Ground-state phase diagram of the 4-state Potts model on the hcp lattice

The infinite hcp lattice consists of the integer points (x, y, z) with x − y ≡ 0 mod 3 for even z and x − y ≡ 1 mod 3 for odd z, with metric R² = x² + xy + y² + 2z². Each site has one of 4 colours s, and H = Σ J δ(sᵢ, sⱼ), counting each pair once, with couplings labelled by symmetry class.

class | R² | example | pairs per site
1 | 3 | (0,0,0) to (1,1,0), Δz = 0 | 3
1′ | 3 | (0,0,0) to (1,0,1), Δz = ±1 | 3
4 | 9 | (0,0,0) to (2,1,1), Δz = ±1 | 6

Bound the ground-state energy per site, E₀, for all real J₁, J₁′ and J₄.

With spatial averages P = ⟨δ(sᵢ, sⱼ)⟩, the energy per site is E = 3J₁P₁ + 3J₁′P₁′ + 6J₄P₄. An inequality that holds in every state of a small cluster can be averaged over all the cluster's symmetry images. That makes it a linear constraint on these moments in any configuration, periodic or not. Below, a, b, c, … are the values on a cluster's sites, in order, and brackets give the classes of their pairs.

On the triangle a (0,0,0), b (1,1,0), c (0,−1,1) [ab in class 1; ac in 1′; bc in 4], weights −1, 1, 1 give ⟨Σ N²⟩ = 3 − 2P₁ − 2P₁′ + 2P₄ ≥ 1, or L₁ = 1 − P₁ − P₁′ + P₄ ≥ 0. Here N is the total weight of the sites of one colour, and 4 integers with a given sum have the least Σ N² when as equal as possible.
On the sites of L₁, weights 1, −1, 1 give ⟨Σ N²⟩ = 3 − 2P₁ + 2P₁′ − 2P₄ ≥ 1, or L₂ = 1 − P₁ + P₁′ − P₄ ≥ 0.
On the equilateral triangle a (0,0,0), b (1,1,0), c (1,0,1) [ab in 1; ac, bc in 1′], weights 1, 1, −1 give ⟨Σ N²⟩ = 3 + 2P₁ − 4P₁′ ≥ 1, or L₃ = 1 + P₁ − 2P₁′ ≥ 0.
On (0,0,0), (−1,2,0), (2,1,1) [ab in 1; ac, bc in 4], weights 1, 1, −1 give ⟨Σ N²⟩ = 3 + 2P₁ − 4P₄ ≥ 1, or L₄ = 1 + P₁ − 2P₄ ≥ 0.
On the regular tetrahedron a (2,−1,0), b (0,0,0), c (1,1,0), d (1,0,1) [ab, ac, bc in 1; ad, bd, cd in 1′], weights 1, 1, 1, −1 give ⟨Σ N²⟩ = 4 + 6P₁ − 6P₁′ ≥ 1+1, or L₅ = 1 + 3P₁ − 3P₁′ ≥ 0.
On the tetrahedron a (0,0,0), b (1,1,0), c (−1,2,0), d (0,−1,1) [ab, ac, bc in 1; ad in 1′; bd, cd in 4], weights 1, 1, 1, −1 give ⟨Σ N²⟩ = 4 + 6P₁ − 2P₁′ − 4P₄ ≥ 1+1, or L₆ = 1 + 3P₁ − P₁′ − 2P₄ ≥ 0.
On the tetrahedron a (0,0,0), b (0,3,0), c (1,0,1), d (−1,1,1) [cd in 1; ac, ad in 1′; bc, bd in 4; ab in a further class 4′, with R² = 9], weights 1, −1, 1, 1 give ⟨Σ N²⟩ = 4 + 2P₁ + 4P₁′ − 4P₄ − 2P₄′ ≥ 1+1, or 1 + P₁ + 2P₁′ − 2P₄ − P₄′ ≥ 0. On the tetrahedron a (2,−1,0), b (0,0,0), c (3,0,0), d (0,2,1) [ab, ac in 1; bd in a further class 2, with R² = 6; ad, cd in 4; bc in 4′], weights 1, 1, 1, −1 give ⟨Σ N²⟩ = 4 + 4P₁ − 4P₄ − 2P₂ + 2P₄′ ≥ 1+1, or 1 + 2P₁ − 2P₄ − P₂ + P₄′ ≥ 0. On the regular octahedron a (0,0,0), b (1,1,0), c (−1,2,0), d (1,0,1), e (−1,1,1), f (0,2,1) [ab, ac, bc, de, df, ef in 1; ad, ae, bd, bf, ce, cf in 1′; af, be, cd in 2], unit weights give ⟨Σ N²⟩ = 6 + 12P₁ + 12P₁′ + 6P₂ ≥ 4+4+1+1, or −2 + 6P₁ + 6P₁′ + 3P₂ ≥ 0. Adding these three with weights 3, 3 and 1 cancels P₂ and P₄′ and leaves L₇ = 4 + 15P₁ + 12P₁′ − 12P₄ ≥ 0.
On the tetrahedron a (0,0,0), b (0,3,0), c (1,0,1), d (−1,1,1) [cd in 1; ac, ad in 1′; bc, bd in 4; ab in 4′], weights 1, −1, 1, 1 give ⟨Σ N²⟩ = 4 + 2P₁ + 4P₁′ − 4P₄ − 2P₄′ ≥ 1+1, or 1 + P₁ + 2P₁′ − 2P₄ − P₄′ ≥ 0. On the regular octahedron a (0,0,0), b (1,1,0), c (−1,2,0), d (1,0,1), e (−1,1,1), f (0,2,1) [ab, ac, bc, de, df, ef in 1; ad, ae, bd, bf, ce, cf in 1′; af, be, cd in 2], unit weights give ⟨Σ N²⟩ = 6 + 12P₁ + 12P₁′ + 6P₂ ≥ 4+4+1+1, or −2 + 6P₁ + 6P₁′ + 3P₂ ≥ 0. On a (0,0,0), b (1,1,0), c (−1,2,0), d (0,3,0), e (1,0,1), f (2,1,1) [ab, ac, bc, bd, cd, ef in 1; ae, be, bf in 1′; ce, df in 2; af, cf, de in 4; ad in 4′], weights 1, 1, 1, 1, −1, −1 give ⟨Σ N²⟩ = 6 + 12P₁ − 6P₁′ − 6P₄ − 4P₂ + 2P₄′ ≥ 1+1, or 2 + 6P₁ − 3P₁′ − 3P₄ − 2P₂ + P₄′ ≥ 0. Adding these three with weights 3, 2 and 3 cancels P₂ and P₄′ and leaves L₈ = 5 + 33P₁ + 9P₁′ − 15P₄ ≥ 0.

These, with the obvious P₁ ≥ 0, P₁′ ≥ 0 and P₄ ≥ 0, enclose a polytope with 13 vertices. As E is linear, its least value at a vertex bounds E₀ from below.

vertex | k with Lₖ = 0 | P₁ | P₁′ | P₄ | E
I | 1, 2, 3, 4 | 1 | 1 | 1 | 3J₁ + 3J₁′ + 6J₄
II | 1, 2 | 1 | 0 | 0 | 3J₁
III | 3, 4, 5, 6 | 1/3 | 2/3 | 2/3 | J₁ + 2J₁′ + 4J₄
IV | 2, 4 | 1/3 | 0 | 2/3 | J₁ + 4J₄
V | 5, 6 | 0 | 1/3 | 1/3 | J₁′ + 2J₄
VI | 5 | 0 | 1/3 | 0 | J₁′
VII | 7, 8 | 0 | 0 | 1/3 | 2J₄
VIII | – | 0 | 0 | 0 | 0
IX | 4, 7 | 2/9 | 0 | 11/18 | (2J₁ + 11J₄)/3
X | 1, 3, 5 | 1/3 | 2/3 | 0 | J₁ + 2J₁′
XI | 4, 6, 7 | 2/33 | 4/33 | 35/66 | (2J₁ + 4J₁′ + 35J₄)/11
XII | 6, 7, 8 | 8/159 | 19/159 | 82/159 | (8J₁ + 19J₁′ + 164J₄)/53
XIII | 6, 8 | 0 | 5/33 | 14/33 | (5J₁′ + 28J₄)/11

Periodic structures realize these:
I: colour 1 everywhere.
II: colour 1 where z ≡ 1 mod 2; otherwise colour 2 (2-site cell).
III: colour 1 where x + y + z ≡ 0 mod 2; otherwise colour 2 (4-site cell).
IV: colour 1 where x − y ≡ 0, 4 mod 9; colour 2 for 3, 7; otherwise colour 3 (6-site cell).
V: colour 1 where x ≡ 0 mod 3; colour 2 for 1; otherwise colour 3 (6-site cell).
VI: colour 1 where y ≡ 0 mod 4; colour 2 for 3; colour 3 for 2; otherwise colour 4 (8-site cell).
VII: colour 1 where y + 2z ≡ 0 mod 4; colour 2 for 1; colour 3 for 3; otherwise colour 4 (8-site cell).
VIII: colour 1 at (0,0,0), (0,2,1); colour 2 at (0,3,0), (2,1,1); colour 3 at (3,0,0), (1,0,1); otherwise colour 4, with periods (0,0,2), (2,2,0), (−2,4,0) (8-site cell).
IX: colour 1 where 4x − y ≡ 0, 7 mod 18; colour 2 for 9, 16; colour 3 for 1, 3, 10, 12; otherwise colour 4 (12-site cell).
X: colour 1 at (2,−1,0), (0,0,0), (4,1,0), (0,−1,1), (1,0,1), (5,1,1); colour 2 at (3,0,0), (−1,2,0), (1,4,0), (4,0,1), (−1,1,1), (0,5,1); otherwise colour 3, with periods (0,0,2), (3,3,0), (−3,6,0) (18-site cell).

No structure was found for XI, XII or XIII, so the bounds do not meet everywhere. At J₁ = 4, J₁′ = 0, J₄ = −1, for example, XIII and V give −28/11 ≤ E₀ ≤ −2, a gap of 3.9% of the range of the realized vertices' energies, −2 to 12. A structure found away from the vertices narrows this gap. A realized vertex is a ground state wherever no adjacent vertex (in brackets) is lower, for example:
IV: 2J₁ + 3J₁′ + 2J₄ ≥ 0 (I), J₁ ≥ 2J₄ (II), J₁ + J₄ ≤ 0 (IX).
V: J₁ + J₁′ + 2J₄ ≥ 0 (III), J₄ ≤ 0 (VI), J₄ ≥ J₁′ (XIII).
VI: J₄ ≥ 0 (V), J₁′ ≤ 0 (VIII), J₁ + J₁′ ≥ 0 (X).
VII: J₄ ≤ 0 (VIII), 2J₁ + 5J₄ ≥ 0 (IX), 8J₁ + 19J₁′ + 58J₄ ≥ 0 (XII), 5J₁′ + 6J₄ ≥ 0 (XIII).
VIII: J₁ ≥ 0 (II), J₁′ ≥ 0 (VI), J₄ ≥ 0 (VII).
IX: J₁ + J₄ ≥ 0 (IV), 2J₁ + 5J₄ ≤ 0 (VII), 3J₁′ ≥ 4J₁ + 4J₄ (XI).
X: 2J₁ + J₁′ + 6J₄ ≥ 0 (I), J₁ ≥ J₁′ (II), J₄ ≥ 0 (III), J₁ + J₁′ ≤ 0 (VI).

The last table starts from the box in which each moment has its own range, and admits the Lₖ by cluster size. It counts the region's vertices and those that a structure realizes. The searches whose results were kept took 0.2 s.

inequalities | vertices | realized | relative volume
none | 8 | 3 | 2.93
up to 3 sites | 8 | 5 | 1.06
up to 4 sites | 9 | 8 | 1.003
up to 6 sites | 13 | 10 | 1.000